Bounds on the lowest ²B₂ and ⁴B₂ levels of three electrons on charges 3/2, 1 and 3/2 (isosceles triangle with apex angle 90°, R = 2.5 bohr)

Three electrons move in the continuum around fixed point charges: X(1) and X(3) are each a distance R from X(2), at an angle of 90°, where R = 2.5. In atomic units Ĥ = h₁ + h₂ + h₃ + 1/r₁₂ + 1/r₁₃ + 1/r₂₃, with h = −∇²/2 − (3/2)/r_X(1) − 1/r_X(2) − (3/2)/r_X(3). Energies omit the Coulomb energy among the centres, 2·(3/2)/2.5 + (9/4)/3.536 ≈ 1.836. The point group is C2v, with X(1) at (0, 1.77, −0.44), X(2) at (0, 0, 1.33) and X(3) at (0, −1.77, −0.44). In each of the sectors ²B₂ (transforming like y) and ⁴B₂, the levels are E₀ ≤ E₁ ≤ …, with each multiplet counted once. Enclose E₀.

Bounds are rounded outwards (lower ones and ρ down, upper ones up). Percentage gaps come from the printed numbers.

The simplest bound unites the centres. With the hydrogen-like g_A = −∇²/2 − 4/r_A, h = (3/8)g_X(1) + (1/4)g_X(2) + (3/8)g_X(3), so dropping the repulsion and filling each g's shells gives at least −18 for doublets (1s² 2s) and −12 for quartets (1s 2s 2p). The states of h below −0.389 are counted by the eigenvalues above 1 of its Birman–Schwinger kernel. Expanding that in 1518 Sturmians, with a bound on the rest, shows that eigenvalue number 29 is at most 0.971, so there are only 28: 12×a₁ + 7×b₂ + 6×b₁ + 3×a₂. Gaussian orbitals |i⟩ approximate those, and 2×b₁ + 3×b₂ + 4×a₁ + a₂ more allow for correlation. Bounds on their residuals prove h ≥ Σ eᵢ|i⟩⟨i| − 0.389(1 − P), where P projects on all 38. These are the main ones used below, with their radius about the centre of charge, their mean inverse distance from each kind of centre (which shows where they sit) and their e:

orbital | √⟨r²⟩ | ⟨1/r_X(1)⟩ | ⟨1/r_X(2)⟩ | e
1a₁ | 1.86 | 0.80 | 0.55 | −2.0574
1b₂ | 2.07 | 0.93 | 0.41 | −1.9138
2a₁ | 1.99 | 0.53 | 1.04 | −1.5087
1b₁ | 2.55 | 0.40 | 0.43 | −1.0906
3a₁ | 2.5 | 0.48 | 0.38 | −1.0453
2b₂ | 3.0 | 0.40 | 0.44 | −0.8954
4a₁ | 3.6 | 0.34 | 0.33 | −0.8774
1a₂ | 3.3 | 0.38 | 0.32 | −0.8180
5a₁ | 3.4 | 0.33 | 0.42 | −0.7496

Without repulsion a configuration has its bare energy, the sum of its e. Bazley's projection restores part of the repulsion: by Cauchy–Schwarz, 1/r₁₂ is at least the operator that is (Q r₁₂ Q)⁻¹ on a set Q of orbital pairs and 0 elsewhere. One use of it is to split Ĥ into pairs, as half the sum of hᵢ + hⱼ + 2/rᵢⱼ. Each term is then above −3.360 (³B₂) as a triplet and −3.375 (¹A₁) as a singlet. That gives (3/4)(−3.360 − 3.375) ≥ −5.052 for doublets, which have on average 3/2 pairs of each kind, and (3/2)(−3.360) ≥ −5.040 for quartets, whose three pairs are all triplets. With the three projected repulsions kept together, a state with an electron outside P is only known to lie above the other two electrons' bound plus that electron's −0.389. That is a ceiling on the bounds, at −3.696 − 0.389 = −4.085 for doublets and −3.658 − 0.389 = −4.047 for quartets. With all pairs in Q, the sectors with the lowest bounds are:

sector | lowest configuration | bare | configurations | E₀ ≥
²B₂ | (1a₁)² 1b₂ | −2.0574 − 2.0574 − 1.9138 = −6.0286 | 4714 | −4.706
²A₁ | 1a₁ (1b₂)² | −2.0574 − 1.9138 − 1.9138 = −5.8850 | 4880 | −4.563
²B₁ | (1a₁)² 1b₁ | −2.0574 − 2.0574 − 1.0906 = −5.2054 | 4424 | −4.103
²A₂ | 1a₁ 1b₂ 1b₁ | −2.0574 − 1.9138 − 1.0906 = −5.0618 | 4260 | ceiling
⁴B₂ | 1a₁ 1b₂ 2a₁ | −2.0574 − 1.9138 − 1.5087 = −5.4799 | 2172 | −4.427
⁴A₂ | 1a₁ 1b₂ 1b₁ | −2.0574 − 1.9138 − 1.0906 = −5.0618 | 2056 | −4.075
⁴A₁ | 1a₁ 1b₂ 2b₂ | −2.0574 − 1.9138 − 0.8954 = −4.8666 | 2144 | ceiling
⁴B₁ | 1a₁ 1b₂ 1a₂ | −2.0574 − 1.9138 − 0.8180 = −4.7892 | 2064 | ceiling

The next bare energies in ²B₂ are 1a₁ 1b₂ 2a₁ at −5.4799, 1a₁ 1b₂ 3a₁ at −5.0165 and (1a₁)² 2b₂ at −5.0102. The next bare energies in ⁴B₂ are 1a₁ 1b₂ 3a₁ at −5.0165, 1a₁ 1b₂ 4a₁ at −4.8486 and 1a₁ 1b₂ 5a₁ at −4.7208. With Q limited to pairs of the lowest orbitals (21 s in all), the ceiling and the first two levels' bounds are:

orbitals | ²B₂ ceiling | E₀ ≥ | E₁ ≥ | ⁴B₂ ceiling | E₀ ≥ | E₁ ≥
2 | −4.103 | −5.183 | −4.932 | −4.063 | −5.183 | −4.720
3 | −4.101 | −4.770 | −4.718 | −4.061 | −4.718 | −4.550
4 | −4.101 | −4.769 | −4.718 | −4.061 | −4.718 | −4.550
6 | −4.097 | −4.756 | −4.544 | −4.056 | −4.544 | −4.466
9 | −4.093 | −4.744 | −4.414 | −4.053 | −4.457 | −4.414
13 | −4.092 | −4.742 | −4.323 | −4.053 | −4.454 | −4.247
28 | −4.090 | −4.735 | −4.311 | −4.051 | −4.446 | ceiling
33 | −4.088 | −4.723 | −4.291 | −4.049 | −4.434 | ceiling
38 | −4.085 | −4.706 | −4.279 | −4.047 | −4.427 | ceiling

For a normalized ψ of K symmetrized correlated Gaussians, λ = ⟨Ĥ⟩ is an upper bound and r = (Ĥ − λ)ψ is the residual. If λ < ρ ≤ E₁, then (Ĥ − E₀)(Ĥ − ρ) ≥ 0, which gives Temple's E₀ ≥ λ − ‖r‖²/(ρ − λ). Even with half its kinetic energy, h is certified to stay above −3.6. So with T the electrons' kinetic energy and any s > 0, Ĥ + c ≥ (T + s)/2 for c = 10.8 + s/2. Dividing the product by Ĥ + c discounts the residual's short wavelengths, and gives the weighted bound E₀ ≥ λ − μ(ρ + c)/(ρ − λ) for a certified μ ≥ 2⟨r|(T + s)⁻¹|r⟩. Both norms are rounded up far enough to cover the rounding of λ.

²B₂ has ρ = −4.279, s = 2 and c = 11.8:

K | λ | ‖r‖² | μ | Temple's bound | weighted bound | seconds
4 | −4.579 | 2.90 | 0.149 | −14.25 | −8.315 | 0.2
8 | −4.628 | 2.11 | 0.0739 | −10.68 | −6.221 | 0.5
16 | −4.657 | 1.46 | 0.0272 | −8.52 | −5.199 | 1.1
32 | −4.668 | 0.935 | 0.00971 | −7.08 | −4.856 | 3.2
64 | −4.6724 | 0.511 | 0.00290 | −5.98 | −4.7279 | 12
128 | −4.6735 | 0.314 | 0.000705 | −5.470 | −4.6870 | 48
256 | −4.67375 | 0.158 | 0.000153 | −5.075 | −4.67667 | 190

In the last row ρ − λ = 0.39475, so the weighted bound subtracts 0.000153·7.521/0.39475 ≤ 0.00292.

⁴B₂ has ρ = −4.047, s = 2 and c = 11.8:

K | λ | ‖r‖² | μ | Temple's bound | weighted bound | seconds
4 | −4.366 | 2.24 | 0.0695 | −11.39 | −6.056 | 0.2
8 | −4.394 | 1.74 | 0.0339 | −9.41 | −5.152 | 0.4
16 | −4.407 | 1.26 | 0.0132 | −7.91 | −4.692 | 1.2
32 | −4.4126 | 0.643 | 0.00364 | −6.18 | −4.4898 | 3.7
64 | −4.4141 | 0.376 | 0.000880 | −5.44 | −4.4327 | 14
128 | −4.41443 | 0.195 | 0.000207 | −4.946 | −4.41880 | 50
256 | −4.414509 | 0.0785 | 4.27×10⁻⁵ | −4.629 | −4.415410 | 210

In the last row ρ − λ = 0.367509, so the weighted bound subtracts 4.27×10⁻⁵·7.753/0.367509 ≤ 0.000901.

Here are the lower bounds together. In brackets is each one's gap to the best upper bound, relative to the ionization energy (the ion's ground energy, from a separate trial function, less this level's upper bound: −3.690 + 4.673 = 0.983 for ²B₂) and the mean electron repulsion (1.016 for ⁴B₂).

method | ²B₂ | ⁴B₂
united centres | −18 (1356%) | −12 (747%)
bare | −6.0286 (138%) | −5.4799 (105%)
pairs | −5.052 (38%) | −5.040 (62%)
Bazley, 38 orbitals | −4.706 (3.3%) | −4.427 (1.2%)
Temple | −5.075 (41%) | −4.629 (21%)
weighted | −4.67667 (0.30%) | −4.415410 (0.089%)
E₀ ∈ | [−4.67667, −4.67375] | [−4.415410, −4.414509]

⁴B₂ − ²B₂ is in [0.258340, 0.262161], and the first row whose bound on ⁴B₂ proves that order is "Bazley, 38 orbitals". Adding at most 1.837 for the centres puts ²B₂ below −2.836, at least 0.086 below separated centres with one 1s electron on a charge 3/2, one 1s electron on another charge 3/2 and one 1s electron on a charge 1 (−9/8 − 9/8 − 1/2 = −2.75), which is not the only way to break up. Adding at least 1.836 for the centres puts ⁴B₂ above −2.580, at least 0.170 above separated centres with one 1s electron on a charge 3/2, one 1s electron on another charge 3/2 and one 1s electron on a charge 1. The lowest doublet is ²B₂, as the same methods give ²A₁ ≥ −4.563, ²B₁ ≥ −4.103 and at least −4.085 in every other sector. The lowest quartet is ⁴B₂, as the same methods give ⁴A₂ ≥ −4.075 and at least −4.047 in every other sector. The last trial functions have these means, which are not bounds (Σ runs over the electrons or their pairs, and equivalent centres are averaged):

state | kinetic energy | r₁₂ | Σ1/rᵢⱼ | Σ1/r_X(1) | Σ1/r_X(2)
²B₂ | 2.626 | 3.06 | 1.211 | 2.301 | 1.608
⁴B₂ | 3.064 | 3.29 | 1.016 | 2.195 | 1.909